An electron in a fourfold-symmetric island with 14 facets

In nm, the crystal is cut out by z ≥ 0, z ≤ 4, x + y ≤ 6, x + z ≤ 5 and x + y + 3z ≤ 13, with their images under x → −x, y → −y and x ↔ y. Bound the lowest eigenvalue λ of the continuum −∇² with hard walls, and the confinement energy 38.1λ/m meV for an effective mass of m = 0.25 electron masses.

Bounds are rounded outwards (lower ones down, upper ones up). Gaps, percentages and energies in meV come from the printed bounds.

facet | copies | corners | area | distance from (0, 0, 2) | copies×area/distance
z = 0 | 1 | (−5, −1, 0), (−1, −5, 0), (1, −5, 0), (5, −1, 0), (5, 1, 0), (1, 5, 0), (−1, 5, 0), (−5, 1, 0) | 68 | 2 | 34
z = 4 | 1 | (0, −1, 4), (1, 0, 4), (0, 1, 4), (−1, 0, 4) | 2 | 2 | 1
x + y = 6 | 4 | (5, 1, 0), (1, 5, 0), (3, 3, 2) | 4√2 | 3√2 | 16/3
x + z = 5 | 4 | (5, −1, 0), (5, 1, 0), (3, 3, 2), (2, 2, 3), (1, 0, 4), (2, −2, 3), (3, −3, 2) | 15√2 | 3√2/2 | 40
x + y + 3z = 13 | 4 | (1, 0, 4), (2, 2, 3), (0, 1, 4) | √11/2 | 7√11/11 | 22/7

The volume is 136/3 + 4/3 + 32 + 60 + 14/3 = 430/3, and a ball of that volume has a lower level (Faber–Krahn), so λ ≥ 0.9363. A trial state that is constant on scaled copies of the surface gives λ ≤ π²Σ(area/distance)/(3×volume) ≈ π²×83.4762/(3×143.333), at most 1.916.

The section at height z has the area S = 68 − 8z − 4z² for 0 ≤ z ≤ 2, 100 − 40z + 4z² for 2 ≤ z ≤ 3 and 82 − 28z + 2z² for 3 ≤ z ≤ 4. By Faber–Krahn in the plane it costs at least V = (2.4048255…)²π/S, so the lowest level of −f″ + Vf is a lower bound. With each slab's least V, integrate −f″ + Vf = 1.15f downwards from f(4) = 0:

down to z | largest S | V ≥ | −f′/f
3.75 | 5.125 | 3.54 | 4.20
3.5 | 8.500 | 2.13 | 2.19
3.25 | 12.13 | 1.49 | 1.47
3 | 16.00 | 1.13 | 1.07
2.75 | 20.25 | 0.897 | 0.795
2.5 | 25.00 | 0.726 | 0.573
2.25 | 30.25 | 0.600 | 0.379
2 | 36.00 | 0.504 | 0.196
1.75 | 41.75 | 0.435 | 0.014
1.5 | 47.00 | 0.386 | −0.179
1.25 | 51.75 | 0.351 | −0.401
1 | 56.00 | 0.324 | −0.680
0.75 | 59.75 | 0.304 | −1.08
0.5 | 63.00 | 0.288 | −1.80
0.25 | 65.75 | 0.276 | −3.73
0 | 68.00 | 0.267 | −78

With no node, λ ≥ 1.15. Among states even under x → −x and y → −y, Liu's Crouzeix–Raviart bound (9791 faces) puts the first two levels above 1.24 and 2.47. Given the second, Lehmann–Goerisch turns each Ritz upper bound into a lower one, here with polynomials on 68 tetrahedra:

degree | functions | lower | upper | gap/upper | time
2 | 75 | 1.32 | 1.44 | 8.3% | 20 ms
3 | 269 | 1.3847 | 1.3888 | 0.30% | 40 ms
4 | 658 | 1.38660 | 1.38747 | 0.063% | 0.1 s
6 | 2293 | 1.38705 | 1.38721 | 0.012% | 0.6 s

With 1.38705 ≤ λ ≤ 1.38721, the energy is 211.386 to 211.411 meV, of which Faber–Krahn proves 67% and the slices 83%. The lowest level that is odd under x → −x lies in [2.2655, 2.2678], by the same method, so it is 133.85 to 134.23 meV higher.